A strict-correlation bound on the ground state of four electrons hopping on 8 sites of a triangular lattice

A finite lattice model has four spin-polarized electrons, at most one per site. Along two unit vectors at 60°, the sites are A (1,0), B (3,0), C (0,1), D (1,1), E (2,1), F (3,1), G (1,2), H (2,2):

   A   B
  C D E F
     G H

The Coulomb pair energy 60/r is rounded to w = 60, 35, 30, 23, 20 at squared distances r² = 1, 3, 4, 7, 9. An attraction −w to each of B, F and G (−90 on the site itself) gives the rounded site energies v = A −83, B −180, C −78, D −125, E −180, F −185, G −155, H −155. With n_i counting the particles on site i, the Hamiltonian is Ĥ = T + Σ v_i n_i + W, where W is the total repulsion and T hops with amplitude −t = −20 along the bonds AC, AD, BE, BF, CD, DE, DG, EF, EG, EH, FH, GH. E₀ is its lowest eigenvalue.

Bounds are rounded outwards (lower ones down, upper ones up). Gaps come from the printed numbers.

The pair energies are
   B  C  D  E  F  G  H
A 30 60 60 35 23 30 23
B    23 35 60 60 30 35
C       60 30 20 35 23
D          60 30 60 35
E             60 60 60
F                35 60
G                   60

Upper bounds. Without hopping, a best configuration (list of occupied sites) is ABFG, with repulsion 30 + 23 + 30 + 60 + 30 + 35 = 208 and site energy −603, so E₀ ≤ −395. A trial vector from diagonalizing 70 states gives E₀ ≤ −480.12, with ⟨n⟩ = A 0.33, B 0.93, C 0.35, D 0.35, E 0.22, F 0.85, G 0.65, H 0.32. Gaps are relative to the 85.12 that hopping gains.

Lower bounds. For any potential u, Ĥ = (T + Σ (v_i + u_i) n_i) + (W − Σ u_i n_i). The first part describes free fermions, and is at least the sum of its lowest filled levels, which are rounded down here. The second is classical, and is at least its minimum over the 70 configurations.
1. Take u = 0. The filled levels sum to −236.49 − 186.19 − 169.14 − 144.76 = −736.58. The classical minimum is 194, at ABCH. So E₀ ≥ −542.58 (gap 73%).
2. Take u = −v, which leaves bare hopping. The filled levels sum to −66.48 − 38.51 − 13.47 + 3.75 = −114.71. The classical minimum is 208 − 603 = −395, at ABFG (tied with BCFG, BDFG, BEFG and BFGH). So E₀ ≥ −509.71 (gap 35%).
3. Take the mean field of the trial occupations, Σ_{j≠i} w_ij ⟨n_j⟩, rounded and shifted: u = (8, 9, 0, 46, 92, 20, 17, 48). The filled levels sum to −201.87 − 161.69 − 148.94 − 114.75 = −627.25. The classical minimum is 273 − 194 = 79, at ADEH. So E₀ ≥ −548.25 (gap 80%).
4. Maximize over u, which is Kohn–Sham theory with the strictly correlated functional, and round: u = (5, 41, 0, 47, 76, 53, 38, 43). The filled levels sum to −181.96 − 143.12 − 123.70 − 111.01 = −559.79. The classical minimum is 208 − 137 = 71, at ABFG (tied with AEFG, BCEH, BCFG, BDFG and BDFH). So E₀ ≥ −488.79 (gap 10%).

Before u is rounded, mixtures of the free ground states and of the classical minima share one density, A 0.33, B 0.92, C 0.33, D 0.35, E 0.27, F 0.82, G 0.59, H 0.41 (uncertified; rounding makes them total 4.02). The determinant of the filled levels is itself a trial state, with energy at most −478.4. The gap of 8.67 has two sources: the trial vector lies 1.35 above step 4's sum of levels and 7.32 above its classical minimum. Eight of the vector's likeliest configurations are
configuration | repulsion W | Σu | W − Σu above its minimum | probability
BCFG | 23 + 60 + 30 + 20 + 35 + 35 = 203 | 132 | 0 | 0.164
ABFG | 30 + 23 + 30 + 60 + 30 + 35 = 208 | 137 | 0 | 0.158
BDFG | 35 + 60 + 30 + 30 + 60 + 35 = 250 | 179 | 0 | 0.149
BDFH | 35 + 60 + 35 + 30 + 35 + 60 = 255 | 184 | 0 | 0.072
BCFH | 23 + 60 + 35 + 20 + 23 + 60 = 221 | 137 | 13 | 0.049
BCEF | 23 + 60 + 60 + 30 + 20 + 60 = 253 | 170 | 12 | 0.045
ABFH | 30 + 23 + 23 + 60 + 35 + 60 = 231 | 142 | 18 | 0.043
ABEF | 30 + 35 + 23 + 60 + 60 + 60 = 268 | 175 | 22 | 0.037

Changing the hopping, with u optimized anew and each gap relative to that hopping's gain:
t | E₀ ≥, with u = 0 | E₀ ≥, best u | E₀ ≤ | gap
1 | −507.1 | −397.690 | −397.381 | 13%
3 | −509.5 | −405.18 | −403.20 | 24%
10 | −520.2 | −437.62 | −431.51 | 17%
20 | −542.6 | −488.79 | −480.12 | 10%
30 | −585.8 | −541.50 | −532.21 | 6.8%
100 | −970.1 | −932.72 | −921.94 | 2.0%